Building the Kantorovich potential of three electrons on 13 sites of a kagome lattice

A finite lattice model has three electrons, at most one per site. Along two unit vectors at 60°, the sites are A (2,0), B (3,0), C (4,0), D (2,1), E (4,1), F (1,2), G (2,2), H (3,2), J (0,3), K (2,3), L (0,4), M (1,4), P (2,4):

   A B C
    D   E
   F G H
  J   K
   L M P

The gate-screened pair energy 100(1/r − 1/√(r² + 4)) is rounded to w = 55, 20, 15, 8, 6, 4, 3, 3 at squared distances r² = 1, 3, 4, 7, 9, 12, 13, 16. The mean occupations are ρ = A 0.2, B 0.2, C 0.2, D 0.3, E 0.2, F 0.3, G 0.3, H 0.3, J 0.2, K 0.3, L 0.2, M 0.2, P 0.1. A plan is a mixture of configurations (lists of occupied sites) with these means, and V is the least mean repulsion of any plan. No quantum state with these occupations has less.

The pair energies are
   B  C  D  E  F  G  H  J  K  L  M  P
A 55 15 55  8 20 15  8  8  6  4  3  3
B    55 55 20 15 20 15  6  8  3  4  3
C       20 55  8 15 20  3  8  3  3  4
D          15 55 55 20 15 15  8  8  6
E              8 20 55  4 15  3  6  8
F                55 15 55 20 20 15  8
G                   55 20 55 15 20 15
H                       8 55  8 15 20
J                         15 55 20  8
K                            20 55 55
L                               55 15
M                                  55

Given any potential u on the sites, call a configuration's repulsion minus its sum of u its net energy. If c is the lowest of the 286 net energies, averaging gives V ≥ c + Σ u_i ρ_i. Start from the Hartree potential Σ_{j≠i} w_ij ρ_j, rounded: u = A 50, B 63, C 49, D 79, E 54, F 73, G 93, H 71, J 54, K 74, L 47, M 58, P 50. The lowest is BGM, with c = 44 − 63 − 93 − 58 = −170, so V ≥ −170 + 197 = 27.

If every lowest configuration has at most k electrons in a set S, but ρ(S) > k, raising u on S by δ gains δ(ρ(S) − k), until a fuller configuration ties. Each step scans many sets for an S with a large gain. It lists the configurations that are lowest, then one that ties with them soonest and its present net energy.
1. S = ACDEJL has ρ = 1.3 but gets none from BGM. DEK has 2 there, at 45 − 79 − 54 − 74 = −162, so δ = 8/2 = 4. Now u = (54, 63, 53, 83, 58, 73, 93, 71, 58, 74, 51, 58, 50), c = −170, V ≥ 32.2.
2. S = ACF has ρ = 0.7 but gets none from BGM, DEK, DEM, DJK. AGM has 1 there, at 38 − 54 − 93 − 58 = −167, so δ = 3. Now u = (57, 63, 56, 83, 58, 76, 93, 71, 58, 74, 51, 58, 50), c = −170, V ≥ 34.3.
3. S = AEFJLP has ρ = 1.2 but gets at most 1 from AGM, BFK, BGM, CDK, CFK, DEK, DEM, DJK. AGL has 2 there, at 34 − 57 − 93 − 51 = −167, so δ = 3. Now u = (60, 63, 56, 83, 61, 79, 93, 71, 61, 74, 54, 58, 53), c = −173, V ≥ 34.9.
4. S = BCEHJLP has ρ = 1.4 but gets at most 1 from AGL, AGM, AGP, BFK, CFK, DEK, DEM, DJK. BGL has 2 there, at 38 − 63 − 93 − 54 = −172, so δ = 1. Now u = (60, 64, 57, 83, 62, 79, 93, 72, 62, 74, 55, 58, 54), c = −174, V ≥ 35.3.
5. S = ABCEFHJLMP has ρ = 2.1 but gets at most 2 from AGL, AGP, BFK, BGL, CFK, CGJ, DEK, DEL, DEM, DHJ, DHL, DJK. BFP has 3 there, at 26 − 64 − 79 − 54 = −171, so δ = 3. Now u = (63, 67, 60, 83, 65, 82, 93, 75, 65, 74, 58, 61, 57), c = −180, V ≥ 35.6.
6. S = EGHK has ρ = 1.1 but gets at most 1 from AGL, AGP, BFK, BFP, BGL, CFK, CGJ, DEL, DEM, DHJ, DHL, EFP. EGJ has 2 there, at 44 − 65 − 93 − 65 = −179, so δ = 1. Now u = (63, 67, 60, 83, 66, 82, 94, 76, 65, 75, 58, 61, 57), c = −181, V ≥ 35.7.
7. S = FGHM has ρ = 1.1 but gets at most 1 from AGL, AGP, BFK, BGL, CFK, CGJ, DEL, DEM, DHJ, DHL, EFP, EGJ. AGM has 2 there, at 38 − 63 − 94 − 61 = −180, so δ = 1. Now u = (63, 67, 60, 83, 66, 83, 95, 77, 65, 75, 58, 62, 57), c = −182, V ≥ 35.8.
8. S = ABCEHJKLMP has ρ = 2.1 but gets 2 from AGL, AGM, AGP, BFH, BFK, BGL, CFK, CGJ, DEM, DHJ, DHL, EFM, EFP, EGJ. AHJ has 3 there, at 24 − 63 − 77 − 65 = −181, so δ = 1. Now u = (64, 68, 61, 83, 67, 83, 95, 78, 66, 76, 59, 63, 58), c = −184, V ≥ 35.9.

No set is short now, yet the lowest configurations still can't be mixed into ρ. Maximizing over all potentials at once, a linear program, gives u = (62, 67, 60, 81, 67, 81, 95, 80, 67, 80, 60, 66, 61), c = −185 and V ≥ 36. Its lowest configurations do yield a plan, which attains that bound:
probability | configuration | repulsion | sum of u
0.2 | CFK | 8 + 8 + 20 = 36 | 221
0.2 | DHL | 20 + 8 + 8 = 36 | 221
0.1 | AGM | 15 + 3 + 20 = 38 | 223
0.1 | AGP | 15 + 3 + 15 = 33 | 218
0.1 | BFK | 15 + 8 + 20 = 43 | 228
0.1 | BHJ | 15 + 6 + 8 = 29 | 214
0.1 | DEM | 15 + 8 + 6 = 29 | 214
0.1 | EGJ | 20 + 4 + 20 = 44 | 229
Hence V = 0.2·36 + 0.2·36 + 0.1·38 + 0.1·33 + 0.1·43 + 0.1·29 + 0.1·29 + 0.1·44 = 36, which is 62.44 below the mean field, Σ_{i<j} w_ij ρ_i ρ_j = 98.44. Relative to that 62.44, the gap was 14% initially, 2.7% after step 2, 1.1% after step 4, 0.48% after step 6 and 0.16% after step 8.